The low levels of He₂H₂⁵⁺ as a rhombus

Nuclei 1,2 (charge 2) are at height z = 0, 1.5 from the z axis, at azimuths 0° and 180°; nucleus 3 (charge 1) is at (0,0,3); nucleus 4 (charge 1) is at (0,0,−3). They are held fixed. An electron in ℝ³, at distances r₁, …, r₄ from them, has H = −½Δ − 2/r₁ − 2/r₂ − 1/r₃ − 1/r₄ in atomic units. Which levels lie below −1.62, and in what order?

Bounds are rounded outwards (lower ones down, upper ones up). Gaps come from the printed bounds.

The point group D₂h makes the sites within {1,2} and {3,4} equivalent. Its 8 symmetry sectors are named here by a function that belongs to each, about the centroid, (s) being the invariant one. The second level of (s) is called 2(s). One s orbital on each of the 4 sites spans 2×(s), (x) and (z), and the 12 p orbitals span 2×(s), 2×(x), 2×(y), 2×(z), (xy), 2×(xz) and (yz).

The table gives the distances Rᵢⱼ and, from their unrounded values, the potential of the other charges Zⱼ and ⟨H⟩ (rounded up) in each nucleus's own 1s orbital.
site | to 1 | to 2 | to 3 | to 4 | Σ Zⱼ/Rᵢⱼ | 1s energy
1 | 0 | 3 | 3.35 | 3.35 | 1.26 | −3.26
3 | 3.35 | 3.35 | 0 | 6 | 1.36 | −1.85

By Birman–Schwinger, the levels below −(1.8)²/2 are as many as the eigenvalues above 1.8 of Σ ZᵢPᵢₙ/n, where Zᵢ is site i's charge and Pᵢₙ projects on its shell n of Sturmians (hydrogen orbitals with exponent 1.8) in the inner product of −½Δ + 1.62. Past shell N, replacing 1/n by 0 can only lower that count, and by 1/(N+1) only raise it. The larger count is finite once 6/(N+1) < 1.8, from N = 3 on. Interval arithmetic gives these numbers of levels in each sector, and of states in all:
N | (s) | (x) | (y) | (z) | others | states | time
2 | ≥1 | ≥1 | ≥0 | ≥0 | ≥0 | ≥2 | 8 ms
3 | 1–4 | 1–3 | 0–1 | 0–3 | 0–2 | 2–13 | 20 ms
4 | 1–4 | 1–2 | 0–1 | 1–2 | 0–2 | 3–11 | 30 ms
6 | 2–3 | 1 | 1 | 1 | 0 | 5–6 | 40 ms
8 | 3 | 1 | 1 | 1 | 0 | 6 | 70 ms
So exactly 6 states, not counting spin, lie below −1.62.

Moving the exponent from 1.8 until a count changes encloses each level E.
level | N=4 (60 ms) | N=8 (0.1 s) | N=16 (2.9 s) | functions | last gap/(−E)
1(s) | [−3.96, −2.67] | [−3.42, −3.19] | [−3.337, −3.298] | 888 | 1%
2(s) | [−2.27, −1.48] | [−2.04, −1.92] | [−1.992, −1.974] | 888 | 0.9%
3(s) | [−2.02, −1.20] | [−1.727, −1.662] | [−1.7043, −1.6964] | 888 | 0.5%
1(x) | [−3.93, −2.37] | [−3.34, −3.07] | [−3.245, −3.199] | 816 | 1%
1(y) | [−1.86, −1.52] | [−1.778, −1.764] | [−1.77424, −1.77341] | 744 | 0.05%
1(z) | [−2.19, −1.70] | [−2.024, −1.994] | [−2.0140, −2.0106] | 816 | 0.2%
Of 12 pairs of levels in different sectors, these columns order 6, 10 and 12. N = 16 proves 1(s) < 1(x) < 1(z) < 2(s) < 1(y) < 3(s).

The first excitation, to 1(x), costs between 0.0530 and 0.138.

With all lengths times 0.5, N = 16 gives 1(s) in [−4.9094, −4.9009], 1(x) in [−3.961, −3.943], 1(z) in [−3.0977, −3.0957], 2(s) in [−2.5277, −2.5189], 1(y) in [−2.58698, −2.58667] and 3(s) in [−2.0503, −2.0491]. So on the way 2(s) crosses 1(y).